Seven s and d bosons between the U(5) and O(6) limits: the lowest L = 0 level

In the interacting boson model of a nucleus, seven bosons occupy one s and five d states. With n_d the number of d bosons, d̃_m = (−1)^m d_(−m) and T_k = [d† × d̃] coupled to rank k,
H = 55 n_d − Q·Q, Q = d†s + s†d̃,
in units of the quadrupole strength. Bound E, the lowest energy with angular momentum L = 0.

After allowing for any numerical error, bounds are rounded outwards (lower ones down, upper ones up), and gaps come from the printed numbers. In the pair matrices, diagonal elements are rounded down, and the others away from zero.

Q is a generator of O(6), and Q·Q = σ(σ + 4) − τ(τ + 3) in the labels of O(6) and O(5). So at L = 0, H = f − σ(σ + 4), with f = 55 n_d + τ(τ + 3), and E is at least the sum of the parts' minima. This L allows τ = 0, 3, 6 with n_d = τ, τ + 2, …, and f is least at n_d = 0, τ = 0. With σ ≤ 7, E ≥ 0 − 77 ≥ −77.00. The two parts both conserve τ, and together are tridiagonal in n_d, since σ(σ + 4) = 7·11 − P†P with P = d̃·d̃ − s². At τ = 0 the diagonal is (−35, 63, 177, 307) and the off-diagonal −(√420, √560, √324), with no eigenvalue below −39.22. Next, τ = 3 has none below 115.86 and τ = 6 none below 307.00. So E ≥ −39.22, which is sharp up to rounding, as these matrices are all of H.

H is also a sum over 21 pairs, once one-body terms are shared among 6 partners. On the pair states (s², d²) of spin 0, (sd, d²) of spin 2 and d² of spin 4, the pair Hamiltonian, rounded so that its lowest eigenvalues can only fall, is [−1.6667, −4.4722; −4.4722, 18], [6.1666, 0; 0, 18] and 18, with lowest eigenvalues ≥ −2.636, 6.1666 and 18. So E ≥ 21·(−2.636) ≥ −55.36. Fixing ⟨L·L⟩ = 0 gives −45.42. That optimum is no state, since its unrounded moments give ⟨T₃·T₃⟩ ≈ −0.42.

Squares of one-body operators can't be negative, so they can be subtracted from H first, as can any multiple of L·L, which vanishes in this sector. The best choice, rounded, is O₁†·O₁ + 11.2 T₃·T₃ + 1.12 L·L, with O₁ = −0.227 d†s + 1.899 s†d̃. The pair matrices become [−1.7526, −2.5444; −2.5444, 54.1312], [−1.8684, 0; 0, −1.8688] and −1.8688, with lowest eigenvalues ≥ −1.8683, −1.8688 and −1.8688. So E ≥ 21·(−1.8688) ≥ −39.25. Unrounded, the bound is −39.24. Reoptimized, it falls to −42.01 without the squares of rank 2 and −39.25 without T₃·T₃, while any other one kind can be left out to these digits.

The lowest L = 0 states of the three symmetry limits, and diagonalization (72 states), give upper bounds. The relaxations' moments are uncertified.
source | bound on E | ⟨n_d⟩ | ⟨n_d²⟩ | ⟨Q·Q⟩
U(5) vibrator | ≤ −34.99 | 0 | 0 | 35.00
O(6) γ-soft rotor | ≤ 67.38 | 2.63 | 9.00 | 77.00
SU(3) rotor | ≤ 174.12 | 4.31 | 20.36 | 62.80
diagonalization | ≤ −39.21 | 0.08 | 0.17 | 43.79
with squares (40 ms) | ≥ −39.24 | 0.08 | 0.17 | 43.85
pairs and L·L (20 ms) | ≥ −45.42 | 0.17 | 1.18 | 54.66
So −39.22 ≤ E ≤ −39.21, with the lower bound from the tridiagonal matrices. Relative to the quadrupole energy 43.79, the gaps are 86% for the separate Casimirs, 14% for pairs with ⟨L·L⟩ fixed and 0.069% with squares.

Two lower bounds and the upper bound, for even L up to 8:
L | tridiagonal | with squares | E ≤
0 | −39.22 | −39.24 | −39.21
2 | 8.11 | −28.38 | 8.12
4 | 59.89 | −2.78 | 59.90
6 | 115.86 | 39.66 | 115.87
8 | 175.81 | 99.75 | 175.82
E(2) − E(0) lies between 47.32 and 47.34, and the ratio [E(4) − E(0)]/[E(2) − E(0)] between 2.09 and 2.10, which excludes a harmonic vibrator's 2 and a rigid rotor's 10/3.